Raising a lower bound with many small moment matrices: 4 electrons in 4 orbitals of the triplet [N]C(O)=C=O

The triplet C₂HNO₂ (SMILES [N]C(O)=C=O, with its heavy atoms numbered from the left). It lies in the xy plane. Bond lengths in Å: N–C2 1.29; C2–C4 1.36. We keep 4 electrons in 4 localized ROHF/6-31G orbitals of the triplet, and freeze the other 32. Filled in the mean field: 1 = πz(N–C2–C4). Half filled: 2 = p(N), 3 = pz(N) − pz(C4). Empty: 4 = πz*(C2–C4).

Let a_p and b_p remove an up and a down electron from orbital p, and E_pq = a_p†a_q + b_p†b_q. Then H = Σ h_pq E_pq + ½ Σ (pq|rs) (E_pq E_rs − δ_qr E_ps) is defined by these rounded integrals, with h_pq = h_qp and (pq|rs) = (qp|rs) = (rs|pq). Any others are set to zero. That can drop small repulsion integrals, apart from their mean field, which we add to h. With that and the rounding, this H is only a model of the active space. Energies are in millihartree.
h11 = −1695, h22 = −1732, h33 = −1482, h44 = −1091, h13 = −198, h14 = −64, h34 = 164
(11|11) = 443, (11|22) = 377, (11|33) = 381, (11|44) = 419, (22|22) = 645, (22|33) = 470, (22|44) = 314, (33|33) = 450, (33|44) = 355, (44|44) = 455
(12|12) = 9, (13|13) = 101, (14|14) = 94, (23|23) = 22, (24|24) = 4, (34|34) = 91
(11|13) = −8, (11|14) = 54, (11|34) = −34, (22|13) = 129, (22|14) = −6, (22|34) = −114, (33|13) = 76, (33|14) = −23, (33|34) = −60, (44|13) = −52, (44|14) = 24, (44|34) = 24
(12|23) = 13, (12|24) = −5, (13|14) = −10, (13|34) = −74, (14|34) = −41, (23|24) = −8

E₀ is the lowest energy of this finite-basis H for 4 electrons with total spin 1. ⟨H⟩ is linear in the moments γ_pq = ⟨E_pq⟩ and Γ(pq|rs) = ⟨E_pq E_rs⟩ − δ_qr γ_ps, the spin-free one- and two-electron reduced density matrices (RDMs). As H is real, we can take the state to be real, with γ_pq = γ_qp and Γ(pq|rs) = Γ(rs|pq) = Γ(qp|sr). Minimizing ⟨H⟩ over all values of the moments that meet a chosen set of necessary conditions is a semidefinite program, and gives a lower bound (the variational 2-RDM method, or bootstrap).

Our operators are the excitations E_pq, the triplet excitations M_pq = √6 b_p†a_q, the singlet pairs S_pq = b_q a_p + b_p a_q, the triplet pairs T_pq = √6 a_q a_p, the hole pairs S† and T†, and c_p = √2 a_p and c†. The square roots only clear fractions. Averaging a state over all directions of its spin leaves γ and Γ unchanged, so we always do so, for trial states too. Then γ and Γ determine the averages of our operators' products. Normal ordering gives
⟨S_pq†S_rs⟩ = Γ(pr|qs) + Γ(ps|qr)
For holes, add 2δ_pq w_rs + 2δ_rs w_pq − δ_ps w_rq − δ_rq w_ps to each Γ(pq|rs), where w = δ − γ.

The N-representability conditions that we impose are:
- Sum rules, two for the number of electrons and one for the total spin: Σ γ_pp = 4, Σ_r Γ(pq|rr) = 3γ_pq and Σ Γ(pq|qp) = −4.
- Box bounds: 0 ≤ γ_pp ≤ 2, 0 ≤ Γ(pp|qq) ≤ 4, and any other γ is within ±1 and Γ within ±2.
- ⟨A†A⟩ ≥ 0 for each single operator A above.
- The square O†O has ⟨O†O⟩ ≥ 0 for every real combination O of the operators in a chosen basis, so that their moment matrix ⟨A†B⟩ is positive semidefinite. It has a block for each type of operator, and the constant 1 counts as type E. Complete blocks give the P (S, T), Q (S†, T†) and G (E, M) conditions.

This H is small enough to diagonalize, so we do that first. To make a trial state, we take the main kets of the exact lowest state, and optimize and round their amplitudes. This trial state, which we don't normalize, gives an upper bound. In its kets, pq creates the singlet pair a_p†b_q† + a_q†b_p†, pp creates a_p†b_p†, and a lone p creates a_p†.
ψ = 100|11 2 3⟩ − 11|44 2 3⟩ + 8|11 2 4⟩ + 8|13 2 4⟩ + 6|34 1 2⟩ + 5|44 1 2⟩
Its energy is U ≈ −4336.021, and its correlation energy, counted from its first ket, is 29. The orbitals hold 1.95, 1.00, 0.99 and 0.06 electrons. By the gap we mean U minus the lower bound, and by a gain or loss a rise or fall of the lower bound. We also solve with complete blocks beforehand, and use that bound and E₀ to judge our progress and decide when to stop.

We start with these operators in the basis:
Complete blocks: E, M
The bound is then −4351.49.

Small matrices are cheaper than large ones, so instead of enlarging that basis we now choose small sets of operators of one type, and require each set's own moment matrix to be positive semidefinite. Sets may overlap. A step can start a new set, extend one, or merge two, and its cost is the number of new entries below the diagonal. At each step we look for moves that would rule out the current minimizer, and shortlist them by cheap estimates that use ψ. We try each candidate by solving again, and keep the one that gains most for its cost. Those that we show or work through are picked afterwards: the best of each sort of move, and a random sample of the others. Choices are made before rounding, and ties or very near ties are broken arbitrarily. Gains, losses and computed bounds follow from the rounded gaps, so a very small gain or loss shows as zero. Moments, matrix entries, weights and other diagnostics are each rounded from unrounded values, so they can disagree in the last digits, or show as zero when small. Numbers are computed in floating point unless they are called proved. Proved bounds are rounded outwards, and the windows between them come from the printed numbers, as do percentages. By the minimizer we mean the optimal moments, taken near their analytic centre if they aren't unique.

The dual solution is a certificate: it writes ⟨H⟩ as the bound plus nonnegative terms, such as weighted squares. A term's slack is its value in ψ, so the slacks add up to the gap and show where the bound, or ψ, falls short. In a tight certificate, an operator's square can therefore have a large weight only if the operator nearly annihilates ψ. A certificate's split into squares isn't unique, so squares that we quote in different places can come from different splits.

Step 1. The gap is 15.47. We try 17 candidates, and show 5.
Slack in each block or other part of the certificate, leaving out any that rounds to zero: E 9.9, M 5.6.
Terms with most slack, taking at most one from each block: the square of E14 + 0.62 E11 + 0.58 E44 − 1.18 + … with weight 130 has 3.8; the square of M13 − 0.78 M34 − 0.52 M14 − 0.22 M31 + … with weight 20 has 3.3.
candidate | a violated O | ⟨O†O⟩ | in ψ | cost | gain
start {S11, S22} | S22 + 0.05 S11 | −0.0071 | 0.010 | 1 | 0.03
start {S33, S44} | S33 + 0.9 S44 | −0.28 | 0.045 | 1 | 0.95
start {S11†, S33†} | S33† + 0.9 S11† | −0.27 | 0.071 | 1 | 1.07
start {S11†, S33†, S44†} | S11† + S33† + 0.2 S44† | −0.51 | 0.065 | 3 | 2.79
start {S22†, S34†} | S22† − 0.01 S34† | −0.000046 | 0.00010 | 1 | 0.00
We start {S11†, S33†}.

Step 2. The gap is 14.40. We try 18 candidates, and show 6.
candidate | a violated O | ⟨O†O⟩ | in ψ | cost | gain
add S22† to {S11†, S33†} | S22† + 0.7 S11† | −0.21 | 0.023 | 2 | 0.59
add S44† to {S11†, S33†} | S11† + 0.9 S33† + 0.2 S44† | −0.18 | 0.058 | 2 | 1.72
start {S12, S23} | S23 − 0.1 S12 | −0.0058 | 0.026 | 1 | 0.07
start {S14, S34} | S14 − 0.7 S34 | −0.012 | 0.0045 | 1 | 0.20
start {S33, S44} | S33 + S44 | −0.26 | 0.056 | 1 | 1.18
start {S23†, S24†} | S23† + 0.1 S24† | −0.0082 | 0.021 | 1 | 0.06
We start {S33, S44}.

Step 3. The gap is 13.22. We try 19 candidates, and show 6.
The minimizer has Γ(13|13) = −0.073 (0.00 in ψ; coefficient 101 in ⟨H⟩, counting every term with this moment), γ11 = 1.906, γ33 = 0.995, γ44 = 0.09, Γ(11|11) = 1.887, Γ(14|14) = −0.29, Γ(33|33) = 0.062, Γ(34|34) = −0.07 and Γ(44|44) = 0.07. For O = S11† + 0.8 S33† + 0.2 S44†,
⟨O†O⟩ = [4 − 4γ11 + 2Γ(11|11)] + 0.64[4 − 4γ33 + 2Γ(33|33)] + 0.04[4 − 4γ44 + 2Γ(44|44)] + 3.2Γ(13|13) + 0.8Γ(14|14) + 0.64Γ(34|34) = 0.150 + 0.092 + 0.151 − 0.234 − 0.232 − 0.045 = −0.118, against 0.053 in ψ.
candidate | a violated O | ⟨O†O⟩ | in ψ | cost | gain
add S11 to {S33, S44} | S44 + 0.8 S33 + 0.2 S11 | −0.12 | 0.041 | 2 | 1.53
add S22† to {S11†, S33†} | S22† + 0.7 S11† | −0.21 | 0.023 | 2 | 0.63
add S44† to {S11†, S33†} | S11† + 0.8 S33† + 0.2 S44† | −0.12 | 0.053 | 2 | 1.61
start {S11†, S22†} | S22† + 0.7 S11† | −0.21 | 0.023 | 1 | 0.60
start {S13†, S22†} | S22† + 0.2 S13† | −0.0035 | 0.0024 | 1 | 0.09
start {S13†, S33†} | S13† + 0.8 S33† | −0.018 | 0.011 | 1 | 0.07
We add S44† to {S11†, S33†}.

Step 4. The gap is 11.61. We try 19 candidates, and show 5.
candidate | a violated O | ⟨O†O⟩ | in ψ | cost | gain
add S11 to {S33, S44} | S44 + 0.8 S33 + 0.2 S11 | −0.076 | 0.041 | 2 | 0.96
add S13 to {S33, S44} | S33 + S44 − 0.2 S13 | −0.054 | 0.057 | 2 | 0.44
add S14† to {S11†, S33†, S44†} | S14† + 0.9 S11† + 0.7 S33† + 0.1 S44† | −0.044 | 0.017 | 3 | 0.77
start {S13, S14} | S14 − 0.1 S13 | −0.0067 | 0.0015 | 1 | 0.20
start {S14, S34} | S14 − 0.5 S34 | −0.017 | 0.0008 | 1 | 0.87
We start {S14, S34}.

Step 5. The gap is 10.74. We try 18 candidates, and show 7.
Slack by part: single operators 0.1, E 5.4, M 4.0, S 0.6, S† 0.6.
Terms with most slack: the square of M14 + 0.34 M11 − 0.18 M44 + 0.16 M33 + … with weight 37 has 2.1; the square of E44 + 0.88 E34 + 0.76 E11 − 1.99 + … with weight 126 has 1.6.
The minimizer has Γ(12|12) = −0.11 (0.00 in ψ; coefficient 9 in ⟨H⟩), γ11 = 1.91, γ22 = 1.005, Γ(11|11) = 1.89 and Γ(22|22) = 0.01. For O = S22† + 0.7 S11†,
⟨O†O⟩ = [4 − 4γ22 + 2Γ(22|22)] + 0.49[4 − 4γ11 + 2Γ(11|11)] + 2.8Γ(12|12) = 0.00 + 0.07 − 0.31 = −0.24, against 0.023 in ψ.
candidate | a violated O | ⟨O†O⟩ | in ψ | cost | gain
merge {S33, S44} and {S14, S34} | S14 − 0.6 S34 − 0.4 S44 | −0.016 | 0.011 | 4 | 0.67
add S11 to {S33, S44} | S44 + 0.8 S33 + 0.2 S11 | −0.081 | 0.041 | 2 | 1.15
add S33 to {S14, S34} | S14 − 0.6 S34 + 0.3 S33 | −0.011 | 0.0021 | 2 | 0.24
add S14† to {S11†, S33†, S44†} | S11† + S14† + 0.7 S33† + 0.1 S44† | −0.049 | 0.017 | 3 | 0.81
start {S11, S22, S44} | S22 + 0.9 S44 + 0.2 S11 | −0.25 | 0.048 | 3 | 0.20
start {S14, S22} | S14 + S22 | −0.027 | 0.0089 | 1 | 0.08
start {S11†, S22†} | S22† + 0.7 S11† | −0.24 | 0.023 | 1 | 0.62
We start {S11†, S22†}.

Step 6. The gap is 10.12. We try 19 candidates, and show 6.
The minimizer has Γ(12|42) = −0.008 (0.000 in ψ; coefficient −10 in ⟨H⟩) and Γ(23|24) = 0.010 (0.000 in ψ; coefficient −16 in ⟨H⟩). For A = S14, B = S22 and C = S34,
⟨A†A⟩ = Γ(11|44) + Γ(14|41) = 0.018
⟨A†B⟩ = 2Γ(12|42) = −0.016, ⟨B†B⟩ = 2Γ(22|22) = 0.017
⟨A†C⟩ = Γ(13|44) + Γ(14|43) = 0.033, ⟨B†C⟩ = 2Γ(23|24) = 0.020, ⟨C†C⟩ = Γ(33|44) + Γ(34|43) = 0.06
So O = A + 0.8B − 0.6C has ⟨O†O⟩ = −0.034, against 0.0021 in ψ.
candidate | a violated O | ⟨O†O⟩ | in ψ | cost | gain
merge {S33, S44} and {S14, S34} | S14 − 0.6 S34 − 0.4 S44 | −0.015 | 0.011 | 4 | 0.64
add S11 to {S33, S44} | S44 + 0.8 S33 + 0.2 S11 | −0.077 | 0.041 | 2 | 1.13
add S11 to {S14, S34} | S14 − 0.6 S34 + 0.05 S11 | −0.0076 | 0.0077 | 2 | 0.46
add S22 to {S14, S34} | S14 + 0.8 S22 − 0.6 S34 | −0.034 | 0.0021 | 2 | 0.15
add S13† to {S11†, S33†, S44†} | S13† + 0.9 S33† + 0.3 S11† | −0.021 | 0.0061 | 3 | 0.22
start {S12, S23} | S23 − 0.1 S12 | −0.0087 | 0.026 | 1 | 0.21
We add S11 to {S33, S44}.

Step 7. The gap is 8.99. We try 18 candidates, and show 7.
candidate | a violated O | ⟨O†O⟩ | in ψ | cost | gain
merge {S14, S34} and {S11, S33, S44} | S14 − 0.7 S34 + 0.3 S33 + 0.06 S11 + 0.02 S44 | −0.016 | 0.012 | 6 | 0.69
merge {S11†, S33†, S44†} and {S11†, S22†} | S22† + 0.8 S11† + 0.5 S33† + 0.1 S44† | −0.048 | 0.0090 | 2 | 0.16
add S11 to {S14, S34} | S14 − 0.6 S34 + 0.05 S11 | −0.0084 | 0.0077 | 2 | 0.52
add S13 to {S14, S34} | S34 − 0.3 S13 | −0.0068 | 0.011 | 2 | 0.06
add S44 to {S14, S34} | S14 − 0.6 S34 − 0.3 S44 | −0.013 | 0.0069 | 2 | 0.62
start {S12, S23} | S23 − 0.1 S12 | −0.0073 | 0.026 | 1 | 0.17
start {S14†, S22†} | S22† + 0.8 S14† | −0.020 | 0.0002 | 1 | 0.12
We add S44 to {S14, S34}.

Step 8. The gap is 8.37. We try 18 candidates, and show 7.
The minimizer has Γ(24|24) = −0.06 (0.00 in ψ; coefficient 4 in ⟨H⟩) and Γ(12|12) = −0.005 (0.000 in ψ; coefficient 9 in ⟨H⟩). For A = S22†, B = S11† and C = S44†,
⟨A†A⟩ = 4 − 4γ22 + 2Γ(22|22) = 0.001
⟨A†B⟩ = 2Γ(12|12) = −0.011, ⟨B†B⟩ = 4 − 4γ11 + 2Γ(11|11) = 0.13
⟨A†C⟩ = 2Γ(24|24) = −0.12, ⟨B†C⟩ = 2Γ(14|14) = −0.50, ⟨C†C⟩ = 4 − 4γ44 + 2Γ(44|44) = 3.74
So O = A + 0.3B + 0.08C has ⟨O†O⟩ = −0.013, against 0.0084 in ψ.
candidate | a violated O | ⟨O†O⟩ | in ψ | cost | gain
merge {S11†, S33†, S44†} and {S11†, S22†} | S22† + 0.8 S11† + 0.5 S33† + 0.1 S44† | −0.047 | 0.0090 | 2 | 0.16
add S13 to {S11, S33, S44} | S44 + 0.7 S33 + 0.2 S11 − 0.2 S13 | −0.043 | 0.040 | 3 | 0.77
add S13 to {S14, S34, S44} | S34 + 0.5 S44 − 0.3 S13 | −0.036 | 0.016 | 3 | 0.51
add S14† to {S11†, S33†, S44†} | S14† + 0.9 S11† + 0.7 S33† + 0.1 S44† | −0.038 | 0.017 | 3 | 0.56
add S14† to {S11†, S22†} | S22† + 0.8 S14† | −0.016 | 0.0002 | 2 | 0.17
start {S12, S23} | S23 − 0.1 S12 | −0.0063 | 0.026 | 1 | 0.16
start {S13†, S33†} | S13† + 0.7 S33† | −0.014 | 0.015 | 1 | 0.02
We add S13 to {S11, S33, S44}.

Step 9. The gap is 7.60. We try 18 candidates, and show 6.
Terms with most slack: the square of M11 + 0.94 M14 − 0.58 M44 + 0.37 M34 + … with weight 11 has 1.6; the square of E44 + 0.88 E11 − 0.84 E13 − 2.2 + … with weight 129 has 1.2.
The minimizer has Γ(13|34) = 0.263 (0.230 in ψ; coefficient −148 in ⟨H⟩) and Γ(14|33) = 0.002 (−0.017 in ψ; coefficient −46 in ⟨H⟩). For A = S34 and B = S13,
⟨A†A⟩ = Γ(33|44) + Γ(34|43) = 0.0657
⟨A†B⟩ = Γ(13|34) + Γ(14|33) = 0.265, ⟨B†B⟩ = Γ(11|33) + Γ(13|31) = 0.976
So O = A − 0.3B has ⟨O†O⟩ = −0.0055, against 0.011 in ψ.
candidate | a violated O | ⟨O†O⟩ | in ψ | cost | gain
merge {S14, S34, S44} and {S11, S13, S33, S44} | S34 + 0.8 S44 − 0.4 S13 + 0.4 S33 + 0.1 S11 | −0.075 | 0.016 | 6 | 1.92
add S14 to {S11, S13, S33, S44} | S14 + 0.9 S44 + 0.6 S33 − 0.3 S13 + 0.15 S11 | −0.035 | 0.023 | 4 | 0.43
add S34 to {S11, S13, S33, S44} | S34 + 0.4 S44 − 0.3 S13 | −0.032 | 0.013 | 4 | 1.33
start {S13, S34} | S34 − 0.3 S13 | −0.0055 | 0.011 | 1 | 0.03
start {S22, S44} | S22 + 0.6 S44 | −0.094 | 0.020 | 1 | 0.08
start {S14†, S22†} | S22† + 0.9 S14† | −0.017 | 0.0003 | 1 | 0.11
We add S34 to {S11, S13, S33, S44}.

Step 10. The gap is 6.27. We try 18 candidates, and show 6.
The minimizer has γ13 = 0.056 (0.022 in ψ; coefficient −396 in ⟨H⟩) and Γ(11|33) = 1.88 (1.93 in ψ). For A = S13† and B = S33†,
⟨A†A⟩ = 2 − γ11 − γ33 + Γ(11|33) + Γ(13|31) = 0.053
⟨A†B⟩ = −2γ13 + 2Γ(13|33) = −0.082, ⟨B†B⟩ = 4 − 4γ33 + 2Γ(33|33) = 0.084
So O = A + 0.8B has ⟨O†O⟩ = −0.024, against 0.011 in ψ.
candidate | a violated O | ⟨O†O⟩ | in ψ | cost | gain
merge {S14, S34, S44} and {S11, S13, S33, S34, S44} | S14 + 0.6 S44 + 0.3 S33 − 0.2 S13 + 0.1 S11 | −0.014 | 0.0061 | 3 | 0.59
add S13† to {S11†, S33†, S44†} | S13† + 0.8 S33† | −0.024 | 0.011 | 3 | 0.56
start {S11, S22, S44} | S22 + 0.9 S44 + 0.1 S11 | −0.21 | 0.008 | 3 | 0.16
start {S12, S24} | S24 − 0.1 S12 | −0.0053 | 0.013 | 1 | 0.03
start {S13†, S33†} | S13† + 0.8 S33† | −0.024 | 0.011 | 1 | 0.15
start {S13†, S34†} | S13† − 0.3 S34† | −0.016 | 0.014 | 1 | 0.21
We start {S13†, S34†}.

Step 11. The gap is 6.06. We try 18 candidates, and show 6.
Slack by part: E 2.8, M 2.2, S 0.4, S† 0.7.
The minimizer has Γ(24|24) = −0.07 (0.00 in ψ; coefficient 4 in ⟨H⟩) and Γ(12|12) = −0.008 (0.000 in ψ; coefficient 9 in ⟨H⟩). For A = S22†, B = S11† and C = S44†,
⟨A†A⟩ = 4 − 4γ22 + 2Γ(22|22) = 0.002
⟨A†B⟩ = 2Γ(12|12) = −0.017, ⟨B†B⟩ = 4 − 4γ11 + 2Γ(11|11) = 0.12
⟨A†C⟩ = 2Γ(24|24) = −0.13, ⟨B†C⟩ = 2Γ(14|14) = −0.50, ⟨C†C⟩ = 4 − 4γ44 + 2Γ(44|44) = 3.77
So O = A + 0.5B + 0.1C has ⟨O†O⟩ = −0.023, against 0.0077 in ψ.
candidate | a violated O | ⟨O†O⟩ | in ψ | cost | gain
merge {S14, S34, S44} and {S11, S13, S33, S34, S44} | S14 + 0.6 S44 − 0.2 S13 − 0.2 S33 + 0.1 S11 | −0.0085 | 0.0061 | 3 | 0.42
merge {S11†, S33†, S44†} and {S11†, S22†} | S22† + 0.5 S11† + 0.1 S44† | −0.023 | 0.0077 | 2 | 0.15
add S13† to {S11†, S33†, S44†} | S33† + 0.8 S13† + 0.4 S11† | −0.035 | 0.0026 | 3 | 0.37
add S14† to {S13†, S34†} | S14† − 0.9 S13† + 0.3 S34† | −0.0062 | 0.014 | 2 | 0.10
start {S22, S44} | S22 + 0.7 S44 | −0.14 | 0.027 | 1 | 0.12
start {S14†, S22†} | S14† + 0.9 S22† | −0.026 | 0.0004 | 1 | 0.16
We start {S14†, S22†}.

Step 12. The gap is 5.90. We try 18 candidates, and show 8.
The minimizer has Γ(13|13) = −0.030 (0.000 in ψ; coefficient 101 in ⟨H⟩) and γ34 = 0.12 (0.09 in ψ; coefficient 328 in ⟨H⟩). For A = S33†, B = S11† and C = S34†,
⟨A†A⟩ = 4 − 4γ33 + 2Γ(33|33) = 0.0634
⟨A†B⟩ = 2Γ(13|13) = −0.060, ⟨B†B⟩ = 4 − 4γ11 + 2Γ(11|11) = 0.120
⟨A†C⟩ = −2γ34 + 2Γ(33|34) = −0.241, ⟨B†C⟩ = 2Γ(13|14) = 0.099, ⟨C†C⟩ = 2 − γ33 − γ44 + Γ(33|44) + Γ(34|43) = 1.00
So O = A + 0.3B + 0.2C has ⟨O†O⟩ = −0.0063, against 0.011 in ψ.
candidate | a violated O | ⟨O†O⟩ | in ψ | cost | gain
merge {S14, S34, S44} and {S11, S13, S33, S34, S44} | S14 + 0.5 S44 − 0.2 S13 + 0.1 S11 − 0.1 S33 | −0.0076 | 0.010 | 3 | 0.45
merge {S11†, S33†, S44†} and {S11†, S22†} | S22† + 0.8 S11† + 0.6 S33† + 0.1 S44† | −0.023 | 0.013 | 2 | 0.04
add S11 to {S14, S34, S44} | S14 − 0.4 S34 + 0.03 S11 | −0.0013 | 0.0016 | 3 | 0.11
add S13† to {S11†, S33†, S44†} | S33† + 0.8 S13† + 0.3 S11† | −0.035 | 0.0010 | 3 | 0.37
add S34† to {S11†, S33†, S44†} | S33† + 0.6 S11† + 0.2 S34† + 0.1 S44† | −0.027 | 0.0075 | 3 | 0.36
add S33† to {S13†, S34†} | S13† + S33† | −0.023 | 0.0059 | 2 | 0.12
start {S11, S13, S14} | S14 − 0.1 S13 + 0.02 S11 | −0.0019 | 0.0017 | 3 | 0.09
start {S11†, S13†, S33†} | S33† + 0.8 S13† + 0.3 S11† | −0.035 | 0.0010 | 3 | 0.18
We merge {S14, S34, S44} and {S11, S13, S33, S34, S44}.

Step 13. The gap is 5.45. We try 18 candidates, and show 8.
Terms with most slack: the square of M14 − 0.23 M11 − 0.16 M13 + 0.15 M44 + … with weight 79 has 1.4; the square of E23 + 0.26 E32 + 0.22 E12 − 0.04 E21 + … with weight 39 has 0.8; the square of S14 + 0.69 S44 + 0.48 S34 − 0.34 S13 + … with weight 60 has 0.7.
The minimizer has γ44 = 0.080 (0.062 in ψ). For A = S14† and B = S11†,
⟨A†A⟩ = 2 − γ11 − γ44 + Γ(11|44) + Γ(14|41) = 0.0001
⟨A†B⟩ = −2γ14 + 2Γ(11|14) = −0.016, ⟨B†B⟩ = 4 − 4γ11 + 2Γ(11|11) = 0.12
So O = A + 0.1B has ⟨O†O⟩ = −0.0019, against less than 0.00001 in ψ.
candidate | a violated O | ⟨O†O⟩ | in ψ | cost | gain
merge {S11†, S33†, S44†} and {S13†, S34†} | S13† + 0.8 S33† + 0.4 S11† − 0.1 S34† | −0.026 | 0.0010 | 6 | 0.43
merge {S11†, S33†, S44†} and {S14†, S22†} | S22† + 0.9 S11† + 0.6 S33† + 0.5 S14† + 0.1 S44† | −0.030 | 0.012 | 6 | 0.26
merge {S11†, S22†} and {S14†, S22†} | S14† + 0.1 S11† | −0.0019 | <0.00001 | 1 | 0.10
merge {S13†, S34†} and {S14†, S22†} | S14† − 0.9 S13† + 0.25 S34† + 0.1 S22† | −0.0081 | 0.0068 | 4 | 0.14
add S14† to {S11†, S33†, S44†} | S14† + 0.7 S11† + 0.5 S33† + 0.07 S44† | −0.0079 | 0.0085 | 3 | 0.21
add S34† to {S11†, S33†, S44†} | S33† + 0.7 S11† + 0.2 S34† + 0.1 S44† | −0.019 | 0.0058 | 3 | 0.27
add S14† to {S11†, S22†} | S14† + 0.1 S11† | −0.0019 | <0.00001 | 2 | 0.10
start {S11†, S14†} | S14† + 0.1 S11† | −0.0019 | <0.00001 | 1 | 0.06
We merge {S11†, S22†} and {S14†, S22†}.

Step 14. The gap is 5.35. We try 18 candidates, and show 9.
candidate | a violated O | ⟨O†O⟩ | in ψ | cost | gain
merge {S11†, S33†, S44†} and {S13†, S34†} | S13† + 0.9 S33† + 0.4 S11† − 0.1 S34† | −0.033 | 0.0014 | 6 | 0.44
add S13† to {S11†, S33†, S44†} | S33† + 0.8 S13† + 0.4 S11† | −0.028 | 0.0026 | 3 | 0.27
add S34† to {S11†, S33†, S44†} | S33† + 0.7 S11† + 0.2 S34† + 0.1 S44† | −0.021 | 0.0058 | 3 | 0.30
add S33† to {S13†, S34†} | S13† + S33† | −0.011 | 0.0059 | 2 | 0.05
add S44† to {S13†, S34†} | S13† − 0.26 S34† − 0.04 S44† | −0.0074 | 0.0048 | 2 | 0.13
add S44† to {S11†, S14†, S22†} | S14† + 0.17 S11† + 0.01 S44† | −0.00019 | 0.000006 | 3 | 0.01
start {S12, S24} | S24 − 0.1 S12 | −0.0025 | 0.013 | 1 | 0.01
start {S11†, S13†, S33†} | S33† + 0.8 S13† + 0.4 S11† | −0.028 | 0.0026 | 3 | 0.11
start {S13†, S33†, S44†} | S13† + S33† − 0.03 S44† | −0.015 | 0.0036 | 3 | 0.03
We add S34† to {S11†, S33†, S44†}.

We stop here, because the gap meets our target of 5.13. We did try 18 more candidates, which would have gained up to 0.17, but we leave them out. We end with 4 sets and 25 entries, for which the bound is −4341.07 and the gap is 5.05:
set | loss if removed
S11, S13, S14, S33, S34, S44 | 6.91
S13†, S34† | 0.09
S11†, S14†, S22† | 0.76
S11†, S33†, S34†, S44† | 3.79
Merging all the sets of each type would take 36 entries and leave a gap of 4.71.

Completing every block, which gives all of P, Q and G, would leave a gap of 4.34. Adding the T1 and T2 conditions as well, ⟨O†O + OO†⟩ ≥ 0 for every cubic O, would leave 0.559.

The sum-of-squares certificate for the conditions that we chose, rounded to rational numbers and verified in exact arithmetic, proves E₀ ≥ −4341.08. These are some of its main squares:
weight | operator | slack
147 | E44 + 0.98 E11 − 0.81 E13 − 2.33 + … | 0.5
143 | S14 − 0.28 S34 + 0.1 S44 − 0.05 S13 + … | 0.1
91 | M14 − 0.14 M13 + 0.13 M33 − 0.12 M41 + … | 1.4
53 | E34 − 0.45 E13 − 0.24 E31 + 0.2 + … | 0.4
43 | S34 + 0.94 S44 + 0.39 S33 − 0.38 S13 + … | 0.4
18 | S33† + 0.81 S11† + 0.13 S34† + 0.11 S44† | 0.1
The sum E11 + E44 counts the electrons in πz(N–C2–C4) and πz*(C2–C4) together, and that number fluctuates much less than its parts: its variance is 0.0084 in ψ, against 0.086 for E44 alone.
Since S14 takes an electron from the nearly empty πz*(C2–C4), it nearly annihilates ψ, and its square averages to only 0.0089 there.
To see why M14 and M41 go together, note that M14|44 2 3⟩ = −M41|11 2 3⟩. These kets have amplitudes −11 and 100 in ψ, so they cancel in M14 − 0.11 M41. Its square averages to 0.064 in ψ, against 0.13 for M14 alone.

With the trial state, we have proved −4341.08 ≤ E₀ ≤ −4336.02, a window of 5.06, or 17% of ψ's correlation energy. Our earlier diagonalization gave E₀ ≈ −4336.58, so the lower bound is off by 4.50 and the upper by 0.56.